Second-order perturbation theory made rigorous: a lower bound on the ³P° energy of Ni²⁰⁺

In Ni²⁰⁺, N = 8 electrons move around a fixed nucleus of charge Z = 28. In atomic units their nonrelativistic Hamiltonian is H = Σ h_i + Σ 1/r_ij, with h = −½∇² − Z/r and the second sum over the 28 pairs. We bound E, the lowest energy with total spin S = 1, orbital angular momentum L = 1 and odd parity, in the continuum and not just in a basis set. H conserves those and the z components of S and L, so we fix them all. States and levels of H always mean those of this sector. Working is shown rounded, but the final bounds have been verified in interval arithmetic from the exact integrals. Bounds on E are rounded outwards, and the windows between them come from the printed numbers. Some other working uses unrounded values, so its last digits may not match, and a number printed as zero may only be small.

Shells and pairs
The levels of h are −Z²/2n², which is −392 for the K shell (1s) and −98 for the L shell (2s and 2p). Call everything orthogonal to them external, or X. There h ≥ −Z²/18 = −43.6. The lowest occupation of the shells is K²L⁶, with a one-electron energy of −(7/4)Z² = −1372. Its only ³P° term comes from the configuration 1s² 2s 2p⁵. Call it Φ. Here are the hydrogenic pair states ψ, with the mean number of pairs that Φ has in each. The last column is the squared norm of the part of ψ/r₁₂ in which both electrons are external.
pair | number | ⟨r₁₂⟩ | ⟨1/r₁₂⟩ | both external
1s² ¹S | 1 | 0.07812 | 17.50 | 150
1s2s ¹S | 1/2 | 0.2204 | 6.491 | 28.5
1s2s ³S | 3/2 | 0.2236 | 5.262 | 0.775
1s2p ¹P° | 5/2 | 0.1824 | 7.276 | 14.8
1s2p ³P° | 15/2 | 0.1922 | 6.320 | 3.44
2s² ¹S | 0 | 0.3023 | 4.211 | –
2s2p ¹P° | 1 | 0.2402 | 5.359 | 10.1
2s2p ³P° | 4 | 0.3181 | 3.719 | 1.25
2p² ¹S | 2/3 | 0.2440 | 6.070 | 25.7
2p² ³P | 6 | 0.2578 | 4.594 | 2.83
2p² ¹D | 10/3 | 0.2523 | 5.184 | 10.1
The pairs 2s² ¹S and 2p² ¹S have the same symmetry. The element between them is 0.06742 for r₁₂.

The upper bound
Summed over the pairs, the repulsion is 17.50 + (1/2)·6.491 + (3/2)·5.262 + (5/2)·7.276 + (15/2)·6.320 + 5.359 + 4·3.719 + (2/3)·6.070 + 6·4.594 + (10/3)·5.184 = 163.4, so the hydrogenic state has the energy −1208.6. With Z − q in place of Z in its orbitals, it has −(7/4)(Z² − q²) + 5.834(Z − q). That is least at q = 1.67, and gives E ≤ −1213.5. Hydrogenic orbitals with the separate charges 27.6 for 1s, 26.1 for 2s and 24.6 for 2p, made orthogonal in order of n, give E ≤ −1216.6.

Floors under the other states
Bazley's inequality says that 1/r₁₂ ≥ Π(Π r₁₂ Π)⁻¹Π for any projector Π on pair states. For each pair we may choose Π according to where the other electrons are, since that commutes with everything that acts on the pair. Take Π to project on the KK, KL or LL pair states, whichever makes the number of K electrons 2. The resulting Hamiltonian conserves the occupation of the shells. With two K electrons, each pair within the K and L shells keeps a repulsion of 1/⟨r₁₂⟩. The exception is 2s² ¹S with 2p² ¹S, whose 2 × 2 matrix has to be inverted. That gives them 3.525 and 4.367, with −0.9739 between them. All other pairs keep nothing.

In K²L⁵X, the K and L electrons must have spin 1/2 or 3/2. Of such terms, 1s² 2s² 2p³ ⁴S° keeps the least repulsion, 12.80 + 4.538 + 3·4.472 + (3/2)·5.481 + (9/2)·5.203 + 3.525 + (3/2)·4.163 + (9/2)·3.144 + 3·3.879 = 97.9. In the same way, each other occupation that occurs in the sector has a floor under its energy.
occupation | one-electron energy ≥ | lowest term | repulsion kept | floor
K²L⁵X | −1317.6 | 1s² 2s² 2p³ ⁴S° | 97.9 | −1219.6
K²L⁴X² | −1263.1 | 1s² 2s² 2p² with 1s² 2p⁴ ³P | 72.8 | −1190.3
KL⁷ | −1078.0 | – | 0 | −1078.0
KL⁶X | −1023.6 | – | 0 | −1023.6
KL⁵X² | −969.1 | – | 0 | −969.1
L⁷X | −729.6 | – | 0 | −729.6
L⁶X² | −675.1 | – | 0 | −675.1
Of the remaining occupations that symmetry doesn't rule out, K²L³X³ has the lowest floor, −1157.2.
Φ itself keeps a repulsion of 130.6, for an energy of −1241.4. So far, then, E ≥ −1241.4.

Treating Φ exactly
We needn't give up any repulsion in Φ. Let μ = ⟨Φ|H|Φ⟩ = −1208.6, and let R = (H − μ)Φ be the residual. Divide the states orthogonal to Φ into parts, such that H is at least the operator that equals μ + g_c on part c, and let w_c be the squared norm of R in that part. For a state aΦ + Σ χ_c, completing the square in each χ_c gives
⟨H − μ + x⟩ ≥ x|a|² + Σ [2 Re(a⟨χ_c|R⟩) + (x + g_c)|χ_c|²] ≥ [x − Σ w_c/(x + g_c)]|a|².
So E ≥ μ − x whenever every x + g_c is positive and x ≥ Σ w_c/(x + g_c). This is the Feshbach–Schur, or Löwdin, bound. Each gap g_c is a floor less μ.

Since Φ is an eigenstate of Σ h_i, R is just the part of (Σ 1/r_ij)Φ that is orthogonal to Φ. Its weight in K²L⁴X² is 10.1 + 4·1.25 + (2/3)·25.7 + 6·2.83 + (10/3)·10.1 = 82.7. Its weight in K²L⁵X can be estimated from the spherical mean Y(r) of the potential that an outer electron feels from the others. The external part of Y times its orbital has a squared norm of ⟨Y²⟩ less the part within K and L, which is 1365 − 1225 = 139 for 2s and 1615 − 1481 = 135 for 2p. That adds up to 812 over the outer electrons, and with exchange and the other moves it is 694. Its whole squared norm is the variance σ² = 1112, and the lowest gap is g = −11.0. Temple's inequality needs a gap g well above zero, and is of no use here. Our inequality with a single part needs x(x − 11.0) = 1112, or x = 39.3. But not all of R lies at the lowest floor. With one part for each occupation, x = 33.5:
part | weight w | gap g | w/(x + g)
K²L⁵X | 694 | −11.0 | 30.8
K²L⁴X² | 82.7 | 18.3 | 1.6
KL⁷ | 21.8 | 130.6 | 0.1
KL⁶X | 82.8 | 185.1 | 0.4
KL⁵X² | 78.2 | 239.5 | 0.3
L⁷X | 2.91 | 479.1 | 0.0
L⁶X² | 150 | 533.5 | 0.3

Step 1
We can divide a part further by the hydrogenic shell n of its external electrons, counting the continuum as n = ∞. Beyond shell n, each has h ≥ −Z²/2(n + 1)². At each step we try separating the next shell wherever we can, as far as n = 4 for one external electron and n = 3 for two.

Fixing the angular momentum l of a lone external electron fixes the parity of the others and limits their L, which can rule out their lowest term. In each part of K²L⁵X that isn't yet divided by l, we try separating the l with the most weight among those that would raise the floor.

The Hamiltonian H′ behind the floors discards D = H − H′ ≥ 0, whose mean in Φ is Δ = 163.4 − 130.6 = 32.7. With P = |Φ⟩⟨Φ|, our bound amounts to dropping (1 − P)D(1 − P). If we drop (1 − τP)D(1 − τP) instead, R is multiplied by τ, and Φ loses (1 − τ)²Δ. Writing s = Σ w_c/(x + g_c), the condition becomes x ≥ (1 − τ)²Δ + τ²s, which at the best τ is x ≥ sΔ/(s + Δ).

Of the seven divisions that we try, we list the best two.
try | x falls by
separate n = 3 in K²L⁵X | 4.6
separate l = 1 in K²L⁵X | 1.2
use the discarded repulsion | 11.6
So we use the discarded repulsion. Then x = 21.9, with s = 66.5.

Step 2
Of the seven divisions that we try, we list the best three.
try | x falls by
separate n = 3 in K²L⁵X | 2.4
separate l = 1 in K²L⁵X | 0.8
separate n = 3 in K²L⁴X² | 0.1
So we separate n = 3 in K²L⁵X. Then x = 19.6, with:
part | weight w | gap g | w/(x + g)
K²L⁵X with n = 3 for X | 251 | −11.0 | 29.3
K²L⁵X with n ≥ 4 for X | 442 | 8.1 | 16.0

Step 3
The floors don't need any repulsion in Φ. So where Π would put a pair's electron back in the L shell to make K²L⁶, we can instead project on pairs with that electron in shell n = 3. The largest eigenvalue of r₁₂ is under 13.62/Z with a K partner and 16.81/Z with an L partner, so that shell's floor in K²L⁵X rises by 28(2/13.62 + 5/16.81) = 12.4. But Φ then keeps only its KK repulsion, so Δ grows to 150.6.

Of the eight divisions that we try, we list the best three.
try | x falls by
separate l = 1 in K²L⁵X with n = 3 for X | 0.7
separate n = 4 in K²L⁵X | 0.3
separate l = 1 in K²L⁵X with n ≥ 4 for X | 0.1
let the n = 3 electron of K²L⁵X feel the repulsion | −3.6
So we separate l = 1 in K²L⁵X with n = 3 for X, for which the lowest term is 1s² 2s 2p⁴ ⁴P. Then x = 18.9, with:
part | weight w | gap g | w/(x + g)
K²L⁵X with l = 1 and n = 3 for X | 218 | −8.3 | 20.6
K²L⁵X with l ≠ 1 and n = 3 for X | 33.1 | −11.0 | 4.2

Step 4
Of the seven divisions that we try, we list the best three.
try | x falls by
separate n = 4 in K²L⁵X | 0.4
separate l = 1 in K²L⁵X with n ≥ 4 for X | 0.1
separate n = 3 in K²L⁴X² | 0.1
let the n = 3 electron of K²L⁵X feel the repulsion | −3.9
So we separate n = 4 in K²L⁵X. Then x = 18.5, with:
part | weight w | gap g | w/(x + g)
K²L⁵X with n = 4 for X | 69.4 | 8.1 | 2.6
K²L⁵X with n ≥ 5 for X | 373 | 16.9 | 10.5

Step 5
Of the seven divisions that we try, we list the best three.
try | x falls by
separate l = 1 in K²L⁵X with n = 4 for X | 0.0
separate l = 1 in K²L⁵X with n ≥ 5 for X | 0.1
separate n = 3 in K²L⁴X² | 0.1
let the n = 3 electron of K²L⁵X feel the repulsion | −3.1
We keep a try only if it lowers x by at least 1.2%, before rounding. Here none does, so we stop.

The proof
Take x = 18.5. The lowest gap of any state is −11.0, so every x + g_c is positive, and Σ w_c/(x + g_c) = 218.39/10.207 + 33.087/7.5285 + 69.432/26.584 + 372.75/35.404 + 82.723/36.818 + 21.758/149.14 + 82.784/203.59 + 78.196/258.03 + 2.9056/497.59 + 150.20/552.03 = 42.31. With Δ = 32.72, that makes sΔ/(s + Δ) = 18.45 ≤ x. So E ≥ μ − 18.5, with μ ≥ −1208.7.

Result
−1227.2 ≤ E ≤ −1216.6. The window of 10.6 is 6.5% of the hydrogenic state's repulsion, where Bazley's inequality alone left 24.8.